The mixture A₂BC in a one-dimensional trap, with Gaussian forces

Two bosons A of mass 1, one particle B of mass 3 and one particle C of mass 1 move in ℝ, each with p²/2m + ½mx² (ħ = ω = 1). A pair at distance r has V = exp(−r²) for AA, V = −3 exp(−r²) for AB, V = −2 exp(−r²) for AC and V = −4 exp(−r²) for BC. E is the ground-state energy.

Bounds, including those on the pairs' levels, are rounded outwards (lower ones down, upper ones up). The gap and percentages come from the printed numbers.

The total mass is 2 + 3 + 1 = 6. Post's identity makes H − 1/2 a sum of pair terms ½wp² + ½kr² + V, with k = mm′/6 and w = (m + m′)²/(6mm′). Bazley's projection certifies their levels.
pair | number | k | w | √(wk) | first order | level ≥
AA | 1 | 1/6 | 2/3 | 0.3333 | 0.1667 + 0.5774 | 0.5748
AB | 2 | 1/2 | 8/9 | 0.66667 | 0.3333 − 1.9640 | −1.9477
AC | 2 | 1/6 | 2/3 | 0.3333 | 0.1667 − 1.1547 | −1.2848
BC | 1 | 1/2 | 8/9 | 0.66667 | 0.3333 − 2.6186 | −2.7800
So E ≥ 0.5 + 0.5748 − 2 × 1.9477 − 2 × 1.2848 − 2.7800 = −8.1702.

The internal kinetic energy of A₂ can be reshared, since any normalized mix of pᵢ − P/N, pⱼ − P′/N′ and two species' relative momentum is conjugate to r, with P and P′ their total momenta. A share s from N bosons of total mass M gives like pairs w = 4s/M, and n unlike pairs √w = Σ√(s(N − 1)²/Mn) + √((M + M′)²/6MM′n). A gives 0.13 (was 1/3) to AA, 0.56 (was 1/2) to AB and 0.31 (was 1/6) to AC (0.31 s to optimize).
pair | w, rounded down | √(wk) | first order | level ≥
AA | 0.13 × 2 ≥ 0.26000 | 0.2082 | 0.1041 + 0.6668 | 0.4961
AB | [√(0.56 × 1/4) + √(25/72)]² ≥ 0.92818 | 0.6812 | 0.3406 − 1.9518 | −1.9278
AC | [√(0.31 × 1/4) + √(3/8)]² ≥ 0.79345 | 0.36365 | 0.1818 − 1.1212 | −1.2310
BC | 8/9 ≥ 0.88888 | 0.66666 | 0.3333 − 2.6186 | −2.7800
Now E ≥ 0.5 + 0.4961 − 2 × 1.9278 − 2 × 1.2310 − 2.7800 = −8.1015.

From above take exp(−½Σar²), with a = 0.093 for AA, 1.4 for AB, 0.58 for AC and 1.6 for BC. A pair has ⟨r²⟩ = (1/2)R and ⟨exp(−r²)⟩ = (1 + R)^(−1/2), where R is its resistance in a network of conductances a. Modes within A have stiffness 2 × 0.093 + 1 × 1.4 + 1 × 0.58 = 2.166. Energies are rounded up.
pair | R | (1/4)a(1/m + 1/m′) | (1/4)kR | ⟨V⟩ | all such pairs
AA | 2/2.166 ≈ 0.9234 | 0.0465 | 0.0385 | 0.7211 | 0.8061
AB | (1/2)/2.166 + 1/3.4725 ≈ 0.5188 | 0.4667 | 0.0649 | −2.4342 | −3.8052
AC | (1/2)/2.166 + 1/2.17818 ≈ 0.68994 | 0.2900 | 0.0288 | −1.5384 | −2.4392
BC | 1/2.4202 ≈ 0.41319 | 0.5334 | 0.0517 | −3.3648 | −2.7797
With the centre of mass, E ≤ −7.7180.

So −8.1015 ≤ E ≤ −7.7180. The gap 0.3835 is 3.2% of the trial state's Σ|⟨V⟩| = 12.0, and resharing closed 15% of Post's. Gaussians of the unrounded widths overshoot the reshared levels by totals of 0.3339 for AA, 0.0115 for AB, 0.0178 for AC and 0.0047 for BC, leaving 0.0156 for the trial state's extra kinetic energy and rounding. Attraction wins, as E is below the free 2. Without the trap this state has internal energy −8.495 or less, so some of the atoms bind by themselves.

Changing only AB gives:
V for AB | A's share to AB | Post | reshared | upper
3 exp(−r²) | 0.33 | −1.234 | −1.149 | 0.710
−1.5 exp(−r²) | 0.41 | −5.774 | −5.703 | −5.343
−6 exp(−r²) | 0.72 | −13.260 | −13.147 | −12.705